Energy bounds for the spin-½ XXZ chain with bonds from the substitution A → AB, B → BABA

An infinite chain has spins Sₙ of length ½ (ħ = 1). A bond of type A adds −0.5 (SˣₙSˣₙ₊₁ + SʸₙSʸₙ₊₁) − SᶻₙSᶻₙ₊₁ to H, and one of type B adds SˣₙSˣₙ₊₁ + SʸₙSʸₙ₊₁ + 2 SᶻₙSᶻₙ₊₁. The letters are those of the infinite word that A → AB, B → BABA generates. Bound the ground-state energy per site, e.

Bounds are rounded outwards (lower ones down, upper ones up). Gaps come from the printed bounds.

The word begins ABBABABABAABBABAABBABAAB. The letter counts transform by [[1, 2], [1, 2]], with leading eigenvalue 3, so A and B have frequencies 1/2 and 1/2. Counting longer words in the substituted ones gives theirs likewise. Share each term equally among the windows of three spins that hold it. H is the sum of the windows' operators, so e is at least the mean of their lowest levels.

bonds | frequency | operator | lowest level
AA | 1/8 | −0.25 (Sˣ₁Sˣ₂ + Sʸ₁Sʸ₂) − 0.5 Sᶻ₁Sᶻ₂ − 0.25 (Sˣ₂Sˣ₃ + Sʸ₂Sʸ₃) − 0.5 Sᶻ₂Sᶻ₃ | −0.25
AB | 3/8 | −0.25 (Sˣ₁Sˣ₂ + Sʸ₁Sʸ₂) − 0.5 Sᶻ₁Sᶻ₂ + 0.5 (Sˣ₂Sˣ₃ + Sʸ₂Sʸ₃) + Sᶻ₂Sᶻ₃ | −(1 + √57)/16 ≈ −0.5344
BA | 3/8 | 0.5 (Sˣ₁Sˣ₂ + Sʸ₁Sʸ₂) + Sᶻ₁Sᶻ₂ − 0.25 (Sˣ₂Sˣ₃ + Sʸ₂Sʸ₃) − 0.5 Sᶻ₂Sᶻ₃ | −(1 + √57)/16 ≈ −0.5344
BB | 1/8 | 0.5 (Sˣ₁Sˣ₂ + Sʸ₁Sʸ₂) + Sᶻ₁Sᶻ₂ + 0.5 (Sˣ₂Sˣ₃ + Sʸ₂Sʸ₃) + Sᶻ₂Sᶻ₃ | −(1 + √3)/4 ≈ −0.6830

So e ≥ −0.5175.

On four spins equal shares give −0.5131. Shares may depend on the word, if they still add up along the chain. These optimized and rounded ones do better:

bonds | frequency | operator | lowest level
AAB | 1/8 | −0.25 (Sˣ₂Sˣ₃ + Sʸ₂Sʸ₃) − 0.65 Sᶻ₂Sᶻ₃ + 0.2 (Sˣ₃Sˣ₄ + Sʸ₃Sʸ₄) − 0.05 Sᶻ₃Sᶻ₄ | −0.1822
ABA | 1/4 | −0.25 (Sˣ₁Sˣ₂ + Sʸ₁Sʸ₂) − 0.35 Sᶻ₁Sᶻ₂ + 0.6 (Sˣ₂Sˣ₃ + Sʸ₂Sʸ₃) + 2.1 Sᶻ₂Sᶻ₃ − 0.25 (Sˣ₃Sˣ₄ + Sʸ₃Sʸ₄) − 0.35 Sᶻ₃Sᶻ₄ | −0.8825
ABB | 1/8 | −0.25 (Sˣ₁Sˣ₂ + Sʸ₁Sʸ₂) − 0.35 Sᶻ₁Sᶻ₂ + 0.45 (Sˣ₂Sˣ₃ + Sʸ₂Sʸ₃) + 1.05 Sᶻ₂Sᶻ₃ + 0.35 (Sˣ₃Sˣ₄ + Sʸ₃Sʸ₄) + Sᶻ₃Sᶻ₄ | −0.7132
BAA | 1/8 | 0.2 (Sˣ₁Sˣ₂ + Sʸ₁Sʸ₂) − 0.05 Sᶻ₁Sᶻ₂ − 0.25 (Sˣ₂Sˣ₃ + Sʸ₂Sʸ₃) − 0.65 Sᶻ₂Sᶻ₃ | −0.1822
BAB | 1/4 | 0.2 (Sˣ₁Sˣ₂ + Sʸ₁Sʸ₂) − 0.05 Sᶻ₁Sᶻ₂ − 0.3 Sᶻ₂Sᶻ₃ + 0.2 (Sˣ₃Sˣ₄ + Sʸ₃Sʸ₄) − 0.05 Sᶻ₃Sᶻ₄ | (1 − √73)/40 ≈ −0.1886
BBA | 1/8 | 0.35 (Sˣ₁Sˣ₂ + Sʸ₁Sʸ₂) + Sᶻ₁Sᶻ₂ + 0.45 (Sˣ₂Sˣ₃ + Sʸ₂Sʸ₃) + 1.05 Sᶻ₂Sᶻ₃ − 0.25 (Sˣ₃Sˣ₄ + Sʸ₃Sʸ₄) − 0.35 Sᶻ₃Sᶻ₄ | −0.7132

So e ≥ −0.4917.

From above, cut the chain into blocks in symmetrized ground states, so that cut bonds average to zero. For example, open blocks have ground energies −0.250 for A, −1.000 for B, −1.317 for AAB, −1.225 for ABA, −1.577 for ABB and −2.038 for BAB. Optimized cuts give e ≤ −0.395 for blocks of up to 2 spins, −0.442 for 4, −0.454 for 6, −0.457 for 8, −0.460 for 10, −0.462 for 12 and −0.4640 for 14. With up to six, the main blocks are BAABB (33% of the spins), ABABB (25%) and ABBAB (17%). After 6 substitutions A and B become blocks of 486 and 972 spins that tile the chain with the frequencies of A and B. On them, matrix-product states of bond dimension 16 have energies of at most −228.65 and −457.17, so the mean energy over the mean length gives e ≤ −0.4703.

In the optimized lower bounds below, each window may pass to the next any operator on their common spins, which can beat the shares printed above. A gap is the distance to −0.4703, as a fraction of |e| ≈ 0.4703.

spins | words | equal shares | gap | optimized | gap | time
3 | 4 | −0.5175 | 10% | −0.5175 | 10% | 0.1 s
4 | 6 | −0.5131 | 9.1% | −0.491 | 4.4% | 0.4 s
5 | 9 | −0.499 | 6.1% | −0.4776 | 1.6% | 1 s
6 | 12 | −0.495 | 5.3% | −0.4741 | 0.81% | 2 s

Hence −0.4741 ≤ e ≤ −0.4703. The lower bound comes from the optimized windows of six spins in this table, by a separate certificate that is not printed.